How much charge puts ClC²²⁺'s 2pπ level at −50?

An electron in ℝ³ has H = −½Δ − λ(17/r_A + 6/r_B) in atomic units, with A and B fixed 0.4 apart. 2pπ is the lowest level with axial angular momentum 1. We enclose the coupling λ at which its energy is −50.

Bounds are rounded outwards (lower ones down, upper ones up), and the denominator ⟨P·WP⟩ is rounded down. Gaps come from the printed bounds.

Put ξ = (r_A+r_B)/0.4, η = (r_B−r_A)/0.4 and ψ = (x+iy)e^(−2ξ)P(ξ,η), with AB along z. Times 2r_Ar_B, the equation becomes LP = λWP, with W = 9.2ξ + 4.4η ≥ 4.8 and
LP = −(ξ²−1)(P_ξξ − 4P_ξ) − 4ξ(P_ξ − 2P) − (1−η²)(P_ηη − 4P) + 4ηP_η.
L is symmetric for the weight [(ξ²−1)(1−η²)]e^(−4ξ), under which ξ and η are independent, with ⟨ξ⟩ = 31/20, ⟨ξ²⟩ = 51/20, ⟨ξ³⟩ = 359/80, ⟨ξ⁴⟩ = 1361/160, ⟨η²⟩ = 1/5, ⟨η⁴⟩ = 3/35, ⟨η⁶⟩ = 1/21, ⟨η⁸⟩ = 1/33 and ⟨η¹⁰⟩ = 3/143.

λ is the lowest eigenvalue of this problem, and Temple's bound needs a floor ρ under the second. The values of 1/λ are the eigenvalues of the attraction relative to −½Δ + 50. For one charge Z they are (1/10)Z times 1/2 (once), 1/3, 1/4, …, from hydrogen's levels at m = 1. By Weyl's inequality, the sum's second is at most A's second plus B's first. So 1/λ₂ ≤ (17/10)(1/3) + (3/5)(1/2), and ρ = 15/13 will do. Adding the two top ones already gives λ ≥ 20/23.

L acts as
L(1) = 4 + 8ξ − 4η²,
L(η) = 8η + 8ξη − 4η³,
L(η²) = −2 + 14η² + 8ξη² − 4η⁴,
L(η³) = −6η + 22η³ + 8ξη³ − 4η⁵,
L(ξ) = −4 + 12ξ² − 4ξη²,
so P = 8 + ξ + 11η + 9η² + 4η³ has LP = 10 + 64ξ + 64η + 12ξ² + 88ξη + 94η² + 68ξη² + 44η³ + 32ξη³ − 36η⁴ − 16η⁵ and WP = 73.6ξ + 35.2η + 9.2ξ² + 105.6ξη + 48.4η² + 82.8ξη² + 39.6η³ + 36.8ξη³ + 17.6η⁴.
Then ⟨P·LP⟩/⟨P·WP⟩ ≈ 2699.72/2690.41, the mean, is between 1.0034 and 1.0035, so λ ≤ 1.0035. The residual f = LP − WP is
10 − 9.6ξ + 28.8η + 2.8ξ² − 17.6ξη + 45.6η² − 14.8ξη² + 4.4η³ − 4.8ξη³ − 53.6η⁴ − 16η⁵.
Averaged over η, f² is about 368.78 − 588.50ξ + 326.64ξ² − 70.336ξ³ + 7.8400ξ⁴, and its exact coefficients give ⟨f²⟩ ≤ 40.6. The variance is at most ⟨f²/W⟩/⟨P·WP⟩, and W ≥ 4.8 puts that under 40.6/(4.8×2690.41) ≤ 0.00315. Temple's bound, mean − variance/(ρ − mean), is λ ≥ 1.0034 − 0.00315/(15/13 − 1.0035) ≥ 0.982.

Goerisch's device recovers what W ≥ 4.8 wastes: for any polynomial w, ⟨f²/W⟩ ≤ 2⟨fw⟩ − ⟨Ww²⟩ + ⟨(f−Ww)²⟩/4.8. From 8.46 at w = 0, the best w of degrees (0,1) in ξ and η gives 6.56 (λ ≥ 0.9871), (1,2) gives 4.05 (λ ≥ 0.9933), (1,4) gives 2.65 (λ ≥ 0.9968), (2,6) gives 2.39 (λ ≥ 0.9974) and (4,8) gives 2.36 (λ ≥ 0.9975).

At w = 0, dropping any term but the 8 from 8 + ξ + 11η + 9η² + 4η³ leaves [0.17, 1.07] without 11η, [0.62, 1.03] without 9η², [0.934, 1.008] without 4η³ and [0.975, 1.004] without ξ.

Lehmann's method maximizes Temple's bound over all P of given degrees in ξ and η, still with ρ = 15/13. The small w has the same degrees as P, and the large w, which the gap refers to, one more in ξ and two more in η. Each row raises whichever degree turns out to help more.
degrees | λ ≥ (small w) | λ ≥ (large w) | λ ≤ | gap/λ | time
(0,0) | none | 0.579 | 1.094 | 51% | 1 ms
(0,1) | 0.760 | 0.918 | 1.025 | 11% | 2 ms
(0,2) | 0.947 | 0.981 | 1.006 | 2.5% | 3 ms
(0,3) | 0.9803 | 0.9950 | 1.0033 | 0.83% | 4 ms
(1,3) | 0.9970 | 0.9997 | 1.0019 | 0.22% | 10 ms
(1,4) | 1.00088 | 1.00138 | 1.00169 | 0.031% | 20 ms
(2,4) | 1.00133 | 1.00153 | 1.00168 | 0.015% | 40 ms
(2,5) | 1.001616 | 1.001645 | 1.001664 | 0.0019% | 60 ms
(3,5) | 1.0016464 | 1.0016560 | 1.0016624 | 0.00064% | 0.1 s

By scaling, charges 17 and 6 at the distance 0.4λ have the energy (−50)/λ². By the virial theorem, distance times energy falls as they part, so ClC²²⁺ at 0.4 has 2pπ above (−50)/1.001656 ≥ −49.92.